Temple's inequality for the spin-1 XXZ model on two triangles that share a side

The bonds ⟨ij⟩ are 1–2, 1–3, 2–3, 2–4, 3–4. H = Σ J [Δ SᵢᶻSⱼᶻ − SᵢˣSⱼˣ − SᵢʸSⱼʸ], in the sector whose total Sᶻ is N below its maximum. Enclose the lowest eigenvalue E₀ for
  (a) N = 4; J = 2; Δ = 1
  (b) N = 4; J = 2; Δ = 2
  (c) N = 4; J = 2 on 2–3 and 4 elsewhere; Δ = 2

Bounds on energies and overlaps are rounded outwards (lower ones down, upper ones up). Percentages come from the rounded numbers as printed.

(a) Label each site by its number m of steps down from Sᶻ = 1, and write each coefficient as ψ times the root of the product of the binomial coefficients C(2, m). No off-diagonal element is positive, so by Perron–Frobenius some ground state is nonnegative and has every symmetry. Up to the site permutations (1 4) and (2 3), and flipping all spins, the amplitudes (with their weights) are ψ₁ on 2200 (4), ψ₂ on 2110 (8), ψ₃ on 2101 (32), ψ₄ on 2002 (2), ψ₅ on 1201 (8), ψ₆ on 1111 (16). The weight w counts the configurations that share an amplitude, times that product. H is symmetric for the squared norm Σ wψ², and ⟨H⟩ = Σ wψ(Hψ)/Σ wψ². On the amplitudes, H acts as
  (Hψ)₁ = −2ψ₁ − 4ψ₂ − 8ψ₃
  (Hψ)₂ = −2ψ₁ − 8ψ₃
  (Hψ)₃ = −ψ₁ − 2ψ₂ − 4ψ₃ − ψ₄ − 2ψ₅ − 4ψ₆
  (Hψ)₄ = −16ψ₃ − 6ψ₄
  (Hψ)₅ = −8ψ₃ − 2ψ₅ − 4ψ₆
  (Hψ)₆ = −8ψ₃ − 2ψ₅

Delete row and column 3. What is left maps (2, 1, 1, 2, 1) to (−8, −4, −6, −8, −4), so none of its levels is below the smallest entry-by-entry ratio of the second vector to the first (Barta). By interlacing, the second level of these equations is at least β = −6. Then ⟨(H − E₀)(H − β)⟩ ≥ 0 gives E₀ ≥ ⟨H⟩ − σ²/(β − ⟨H⟩), for a state of variance σ² with ⟨H⟩ < β (Temple), while E₀ ≤ ⟨H⟩.

ψ = (1, 1, 1, 2, 1, 1) has Hψ = (−14, −10, −15, −28, −14, −10), and
  ⟨ψ|ψ⟩ = 4 + 8 + 32 + 8 + 8 + 16 = 76
  ⟨ψ|Hψ⟩ = −56 − 80 − 480 − 112 − 112 − 160 = −1000
  ⟨Hψ|Hψ⟩ = 784 + 800 + 7200 + 1568 + 1568 + 1600 = 13520
So ⟨H⟩ = −1000/76 = −250/19 ≤ −13.1578 and σ² = 13520/76 − (1000/76)² ≈ 4.7645. In terms of the three sums, Temple's bound is (β⟨ψ|Hψ⟩ − ⟨Hψ|Hψ⟩)/(β⟨ψ|ψ⟩ − ⟨ψ|Hψ⟩), so E₀ ≥ [−6·(−1000) − 13520]/[−6·76 + 1000] = −235/17 ≥ −13.8236.

ψ = (4, 3, 4, 9, 4, 3) has Hψ = (−52, −40, −55, −118, −52, −40), and
  ⟨ψ|ψ⟩ = 64 + 72 + 512 + 162 + 128 + 144 = 1082
  ⟨ψ|Hψ⟩ = −832 − 960 − 7040 − 2124 − 1664 − 1920 = −14540
  ⟨Hψ|Hψ⟩ = 10816 + 12800 + 96800 + 27848 + 21632 + 25600 = 195496
So ⟨H⟩ = −14540/1082 = −7270/541 ≤ −13.4380 and σ² = 195496/1082 − (14540/1082)² ≈ 0.0983. Then E₀ ≥ [−6·(−14540) − 195496]/[−6·1082 + 14540] = −6766/503 ≥ −13.4513. This state's squared overlap with the ground state is at least (β − ⟨H⟩)/(β − E₀) (Eckart), and so by the lower bound at least 0.998.

Hence −13.4513 ≤ E₀ ≤ −13.4380, a gap of 0.18% of the trial energy's depth below the best unsymmetrized configuration (at −6). Numerically (uncertified) E₀ ≈ −13.4441, so the lower bound has 54% of the slack.

(b) Now
  (Hψ)₁ = −4ψ₁ − 4ψ₂ − 8ψ₃
  (Hψ)₂ = −2ψ₁ − 8ψ₃
  (Hψ)₃ = −ψ₁ − 2ψ₂ − 6ψ₃ − ψ₄ − 2ψ₅ − 4ψ₆
  (Hψ)₄ = −16ψ₃ − 12ψ₄
  (Hψ)₅ = −8ψ₃ − 4ψ₅ − 4ψ₆
  (Hψ)₆ = −8ψ₃ − 2ψ₅

Delete row and column 3. What is left maps (1, 1, 1, 1, 1) to (−8, −2, −12, −8, −2), so β = −12.

ψ = (1, 1, 1, 4, 1, 1) has Hψ = (−16, −10, −19, −64, −16, −10), and
  ⟨ψ|ψ⟩ = 4 + 8 + 32 + 32 + 8 + 16 = 100
  ⟨ψ|Hψ⟩ = −64 − 80 − 608 − 512 − 128 − 160 = −1552
  ⟨Hψ|Hψ⟩ = 1024 + 800 + 11552 + 8192 + 2048 + 1600 = 25216
So ⟨H⟩ = −1552/100 = −15.52 and σ² = 25216/100 − (1552/100)² = 11.2896. Then E₀ ≥ [−12·(−1552) − 25216]/[−12·100 + 1552] = −206/11 ≥ −18.7273.

ψ = (3, 2, 3, 12, 3, 2) has Hψ = (−44, −30, −51, −192, −44, −30), and
  ⟨ψ|ψ⟩ = 36 + 32 + 288 + 288 + 72 + 64 = 780
  ⟨ψ|Hψ⟩ = −528 − 480 − 4896 − 4608 − 1056 − 960 = −12528
  ⟨Hψ|Hψ⟩ = 7744 + 7200 + 83232 + 73728 + 15488 + 14400 = 201792
So ⟨H⟩ = −12528/780 = −1044/65 ≤ −16.0615 and σ² = 201792/780 − (12528/780)² ≈ 0.7347. Then E₀ ≥ [−12·(−12528) − 201792]/[−12·780 + 12528] = −536/33 ≥ −16.2425. This state's squared overlap with the ground state is at least 0.957.

Hence −16.2425 ≤ E₀ ≤ −16.0615, a gap of 4.5% of the trial energy's depth below the best unsymmetrized configuration (at −12). Numerically E₀ ≈ −16.1031, so the lower bound has 77% of the slack.

(c) Now
  (Hψ)₁ = −4ψ₁ − 4ψ₂ − 16ψ₃
  (Hψ)₂ = −2ψ₁ − 16ψ₃
  (Hψ)₃ = −2ψ₁ − 4ψ₂ − 10ψ₃ − 2ψ₄ − 4ψ₅ − 8ψ₆
  (Hψ)₄ = −32ψ₃ − 28ψ₄
  (Hψ)₅ = −16ψ₃ − 4ψ₅ − 4ψ₆
  (Hψ)₆ = −16ψ₃ − 2ψ₅

Delete row and column 4. What is left maps (4, 3, 4, 4, 3) to (−92, −72, −100, −92, −72), so β = −25.

ψ = (0, 0, 0, 1, 0, 0) has Hψ = (0, 0, −2, −28, 0, 0), and
  ⟨ψ|ψ⟩ = 2
  ⟨ψ|Hψ⟩ = −56
  ⟨Hψ|Hψ⟩ = 128 + 1568 = 1696
So ⟨H⟩ = −56/2 = −28 and σ² = 1696/2 − (56/2)² = 64. Then E₀ ≥ [−25·(−56) − 1696]/[−25·2 + 56] = −148/3 ≥ −49.3334.

ψ = (1, 1, 2, 13, 1, 1) has Hψ = (−40, −34, −64, −428, −40, −34), and
  ⟨ψ|ψ⟩ = 4 + 8 + 128 + 338 + 8 + 16 = 502
  ⟨ψ|Hψ⟩ = −160 − 272 − 4096 − 11128 − 320 − 544 = −16520
  ⟨Hψ|Hψ⟩ = 6400 + 9248 + 131072 + 366368 + 12800 + 18496 = 544384
So ⟨H⟩ = −16520/502 = −8260/251 ≤ −32.9083 and σ² = 544384/502 − (16520/502)² ≈ 1.4697. Then E₀ ≥ [−25·(−16520) − 544384]/[−25·502 + 16520] ≥ −33.0943. This state's squared overlap with the ground state is at least 0.977.

Hence −33.0943 ≤ E₀ ≤ −32.9083, a gap of 3.8% of the trial energy's depth below the best unsymmetrized configuration (at −28). Numerically E₀ ≈ −32.9529, so the lower bound has 76% of the slack.